Weighted clusters for the spin-1/2 Heisenberg model in a field on the three-dimensional Lieb lattice, h = 1.5

Spins 1/2 sit on the infinite three-dimensional Lieb lattice (a simple cubic lattice with an extra site on every bond). Its 3D cell has four sites (A, B1 to B3), and B1(0,1,0) is B1 shifted by (0,1,0) cells. Each cell's six bonds are equivalent, with J = 1: A–B1, A–B1(0,1,0), A–B2, A–B2(0,0,1), A–B3, A–B3(−1,0,0).
H = Σ J Sᵢ·Sⱼ − h Σ Sᶻᵢ counts each bond once, with h = 1.5 and ħ = 1. Bound the ground-state energy per site, e.

Bounds are rounded outwards (lower ones down, upper ones up), and the levels in the term-by-term sum down; a tiny safety margin can shift even round values. Unless stated otherwise, gaps and percentages come from the printed numbers.

Let c be the mean of ⟨S·S⟩ over the bonds and m(A), m(B) those of ⟨Sᶻ⟩ over each letter's sites. Then e = 1.5 c − 0.375 m(A) − 1.125 m(B). Let each bond take the field 0.25 |J| from an A site and 0.75 |J| from a B site. One bond splits by its total Sᶻ, with levels −0.25 ± √0.3125, −0.25, 0.75. Term by term, e ≥ −(3/2) × 0.8091 > −1.2137.

Any state bounds e from above. These repeat a unit along the given cell vectors, perhaps with commuting or disjoint gates on top, so that interval arithmetic can evaluate them on the infinite lattice.
optimized unit | repeated by | e ≤
four unentangled spins | (1,0,0) (0,1,0) (0,0,1) | −0.75 + 10⁻⁶
four spins with 6 commuting gates exp(−iθSᶻSᶻ), one a bond, in local axes | (1,0,0) (0,1,0) (0,0,1) | −0.8524
one 16-site cluster | (1,1,1) (1,1,−1) (1,−1,1) | −0.8267
one 16-site cluster joined by four 4-site gates | (1,1,1) (1,1,−1) (1,−1,1) | −0.8600

For Anderson's cluster bound, spread one cell's total couplings, 6 for c, −1.5 for m(A) and −4.5 for m(B), over the matching terms in a cluster, to make an operator W. Averaged over its symmetry copies, ⟨W⟩ = 4e in the ground state, so e ≥ λ/4 for its lowest eigenvalue λ. The weights can be tuned, and other terms added with weights that cancel over equivalent places, since neither changes that average. These are six of 35 clusters tried with tuned weights, each the best trade-off of bound and simplicity in its size range, except IV, picked as a weaker contrast:
I, A with two of its six neighbours and two further sites: A, B1, B1(0,1,0), A(0,−1,0), A(0,1,0)
II, A with five of its six neighbours and one further site: A, B1, A(0,−1,0), B2, B3, B2(0,0,1), B3(−1,0,0)
III, A with its six neighbours and two further sites: A, B1, B1(0,1,0), A(0,−1,0), A(0,1,0), B2, B3, B2(0,0,1), B3(−1,0,0)
IV, a bond with two of its six neighbours and five further sites: A, B1, A(0,−1,0), B1(0,1,0), A(0,1,0), B1(0,−1,0), A(0,−2,0), B1(0,2,0), A(0,2,0)
V, A with its six neighbours and five further sites: A, B1, B1(0,1,0), A(0,−1,0), B2, B3, B2(0,0,1), B3(−1,0,0), A(1,0,0), A(−1,0,0), A(0,0,1), A(0,0,−1)
VI, A with its six neighbours and six further sites: A, B1, B2, B3, B1(0,1,0), B2(0,0,1), B3(−1,0,0), A(1,0,0), A(−1,0,0), A(0,1,0), A(0,−1,0), A(0,0,1), A(0,0,−1)

The table has certified lower bounds on e, with the number of free weights in brackets. The gap is from a row's best bound to the best trial state's energy, relative to that energy's magnitude, 0.8600.
cluster | sites | bonds | equal weights | tuned weights | added pair terms | added three-site terms | gap | seconds
I | 5 | 4 | −0.9266 | −0.9182 (2) | −0.9182 (4) | −0.9180 (5) | 6.7% | 0.2
II | 7 | 6 | −0.9414 | −0.8872 (4) | −0.8863 (10) | −0.8863 (19) | 3.1% | 0.7
III | 9 | 8 | −0.9261 | −0.8714 (4) | −0.8688 (12) | −0.8686 (27) | 1.0% | 2
IV | 9 | 8 | −0.9207 | −0.9163 (6) | −0.9160 (24) | −0.9159 (91) | 6.5% | 3
V | 12 | 11 | −0.9082 | −0.8651 (8) | −0.8636 (34) | −0.8636 (161) | 0.42% | 17
VI | 13 | 12 | −0.9019 | −0.8636 (2) | −0.8636 (4) | not run | 0.42% | 3
On V, tuned weights close 89% of the gap from −0.9082, added pair terms 3.1% and added three-site terms none. The 7 sites of II beat the 9 of IV by 0.0296.

Number the sites of V from 1 to 12. Each row's terms share its weight evenly.
for | terms | equal weight | mean in a ground state of that W | tuned weight
c | 1–2 | 6/11 | −0.281 | 0.77
c | 1–3 | 6/11 | −0.361 | 0.45
c | 1–5, 1–6, 1–7, 1–8 | 24/11 | −0.281 | 3.12
c | 2–4 | 6/11 | −0.533 | 0.33
c | 5–12, 6–9, 7–11, 8–10 | 24/11 | −0.533 | 1.33
m(A) | 1 | −0.25 | −0.409 | −0.67
m(A) | 4 | −0.25 | −0.405 | −0.16
m(A) | 9, 10, 11, 12 | −1 | −0.405 | −0.67
m(B) | 2 | −0.75 | 0.392 | −0.88
m(B) | 3 | −0.75 | 0.475 | 0
m(B) | 5, 6, 7, 8 | −3 | 0.392 | −3.62
Equal weights let c be −0.533 on 5–12 but −0.281 on the equivalent 1–5. Tuning gives these two terms the weights 0.33 and 0.78, and both means become −0.327 in a mixture of the tuned W's lowest states. For total Sᶻ = −2, −1, 0, 1, 2, W's lowest levels are −2.1562, −3.2685, −3.4605, −3.4601, −3.4508, and no other sector goes below the least of them. With these rounded weights, interval Cholesky factorization proves W ≥ −3.4605, so e ≥ −0.8652. The table's −0.8651 comes from a separate certificate, with the weights tuned to seven decimals.

That optimum still tells apart operators that the lattice makes equivalent. Added terms equalize the sets (a) and (b) in turn, each the best of up to four tried, using four of the 26 further free weights.
set | added terms | mean just before its turn | weight
(a) | SˣSˣ + SʸSʸ on 2–9, 2–10, 2–11, 2–12 | −0.037 | 0.02
(a) | SˣSˣ + SʸSʸ on 3–9, 3–10, 3–11, 3–12 | −0.083 | −0.1
(a) | SˣSˣ + SʸSʸ on 4–5, 4–6, 4–7, 4–8 | −0.037 | 0.03
(a) | SˣSˣ + SʸSʸ on 5–9, 5–10, 6–11, 6–12, 7–9, 7–10, 8–11, 8–12 | −0.037 | 0.05
(b) | SˣSˣ + SʸSʸ on 3–4 | −0.141 | −0.02
(b) | SˣSˣ + SʸSʸ on 5–11, 6–10, 7–12, 8–9 | −0.035 | 0.02
The eleven earlier weights are now 0.77, 0.43, 3.11, 0.34, 1.35, −0.66, −0.17, −0.67, −0.92, 0.17, −3.75. With this rounding, W ≥ −3.4556, so e ≥ −0.8639, a gain of 0.0013. With unrounded weights, the two steps bring 69% and 31% of the gain. The table's −0.8636 comes from a separate certificate, with all 34 free weights tuned to seven decimals.

The best lower bound is the table's entry for V with added pair terms, whose certificate isn't printed. So −0.8636 ≤ e ≤ −0.8600, which is 0.1100 to 0.1136 below the unentangled state's −0.75. Diagonalizing 16 sites with periods (1,1,−1) (1,0,1) (1,−1,−1) gives an uncertified −0.8650, which the lower bound rules out for the infinite lattice.
uncertified mean | optimum of cluster V | best trial state | difference × coefficient in e
c | −0.3256 | −0.3233 | 0.0035
m(A) | −0.3605 | −0.3819 | 0.0080
m(B) | 0.4536 | 0.4606 | −0.0079
The last column adds up to 0.0036, which is cluster V's gap.

Retuning cluster V, without added terms, at other values of h gives these bounds, beside its uncertified means:
h | e ≥ | c | m(A) | m(B)
0 | −0.5001 | −0.33 | 0.001 | −0.001
0.5 | −0.6166 | −0.33 | −0.35 | 0.44
1 | −0.7404 | −0.33 | −0.36 | 0.45
2 | −0.9903 | −0.33 | −0.35 | 0.45
2.5 | −1.1170 | −0.31 | −0.31 | 0.45
3.5 | −1.4168 | −0.10 | 0.08 | 0.46
Used as a trial state at another h, the original ground state has energy e + (−0.25 m(A) − 0.75 m(B))(h − 1.5), which can't be below that row's bound. Since e ≤ −0.8600, h = 2.5 gives 0.25 m(A) + 0.75 m(B) ≤ (−1.1170 + 0.8600)/(−1) ≤ 0.257 and h = 0.5 gives 0.25 m(A) + 0.75 m(B) ≥ (−0.6166 + 0.8600)/1 ≥ 0.243.